Extinction rate of a population with threshold infection, hopping and death by isolation

Each site of an infinite chain is empty (0) or holds a particle (1). Strings of adjacent sites change as follows:
1 → 0 at rate 1
100 → 110, 001 → 011 and 101 → 111 at rate 0.5 each
10 → 01 and 01 → 10 at rate 1 each
010 → 000 at rate 1
Bound the gap α above the empty state: the supremum of the rates at which the mean particle number decays exponentially from every finite start.

Bounds are rounded outwards (lower ones down, upper ones up). Percentages come from the printed bounds.

Let [w] count the occurrences of a pattern w, with * for any site, and let a prime denote the expected rate of change. Empty sites can be eliminated, as in [10] = [1] − [11]. Then
[1]′ = −[1] + [11] − 0.5[1*1] − 0.5[111]
[11]′ = [1] − 5[11] + 2[1*1]
[111]′ = [11] + 0.5[1*1] − 6.5[111] + [1*11] + [11*1]

Lower bounds. These equations need not close. It is enough to find a combination F, at least a multiple of the particle number, with F′ ≤ −γF in every finite configuration; then α ≥ γ.
- F = [1] has F′ = −[1] + [11] − 0.5[1*1] − 0.5[111]. On the configurations 1, 11, 101, 111, 1001, 1011, 1101, 1111, −F′/F is 1.00, 0.50, 1.25, 0.67, 1.00, 0.83, 0.83, 0.75. In general −F′ − 0.5F = 0.5[010] + 0.5[101] + 0.5[111] ≥ 0, so α ≥ 0.5.
- F = 30[1] + 7[11] has F′ = −23[1] − 5[11] − [1*1] − 15[111]. On the configurations 1, 11, 101, 111, 1001, 1011, 1101, 1111, −F′/F is 0.77, 0.76, 0.78, 0.91, 0.77, 0.77, 0.77, 0.99. In general −F′ − 0.76F = 0.04[1] + 0.16[010] + [101] + 15.84[111] ≥ 0, so α ≥ 0.76.
- F = 10[1] + 2[11] − [111] = 10[1] + [11] + [011] has F′ = −8[1] − [11] − 1.5[1*1] + 1.5[111] − [1*11] − [11*1]. On the configurations 1, 11, 101, 111, 1001, 1011, 1101, 1111, −F′/F is 0.80, 0.77, 0.88, 0.79, 0.80, 0.86, 0.86, 0.84. In general −F′ − 0.77F = 0.03[1] + 1.77[101] + 0.5[111] + 0.27[0010] + 0.73[1011] + [1101] + 2[1111] ≥ 0, so α ≥ 0.77.

Upper bounds. Ending the process once its particles span more than 3 sites only speeds the decay. The shapes 1, 11, 101, 111 then have the generator G = [[−3,1,0,0], [2,−5,2,1], [4,2,−9.5,0.5], [0,2,1,−6]]. The vector f = (28, 38, 25, 23) has −Gf = (46, 61, 38, 37) ≤ 1.65f, so α ≤ 1.65. Widths 2, 4, 6, 9, 12 with f optimized give 2.27, 1.28, 0.981, 0.852, 0.8219 (the last in 4 s).

An F with F′ ≥ −γF likewise gives α ≤ γ. Linear programs over the patterns up to each length, verified in integers, give:
length | α ≥ | α ≤ | seconds
1 | 0.500 | 1.50 | 0.2
2 | 0.763 | 1.12 | 0.2
3 | 0.797 | 0.938 | 0.2
4 | 0.808 | 0.875 | 0.2
5 | 0.8114 | 0.846 | 0.3
6 | 0.8124 | 0.832 | 0.7
8 | 0.8129 | 0.8192 | 10

So 0.8129 ≤ α ≤ 0.8192, a width of 0.77% of the upper bound. Counts of single sites reach 61% of the upper bound.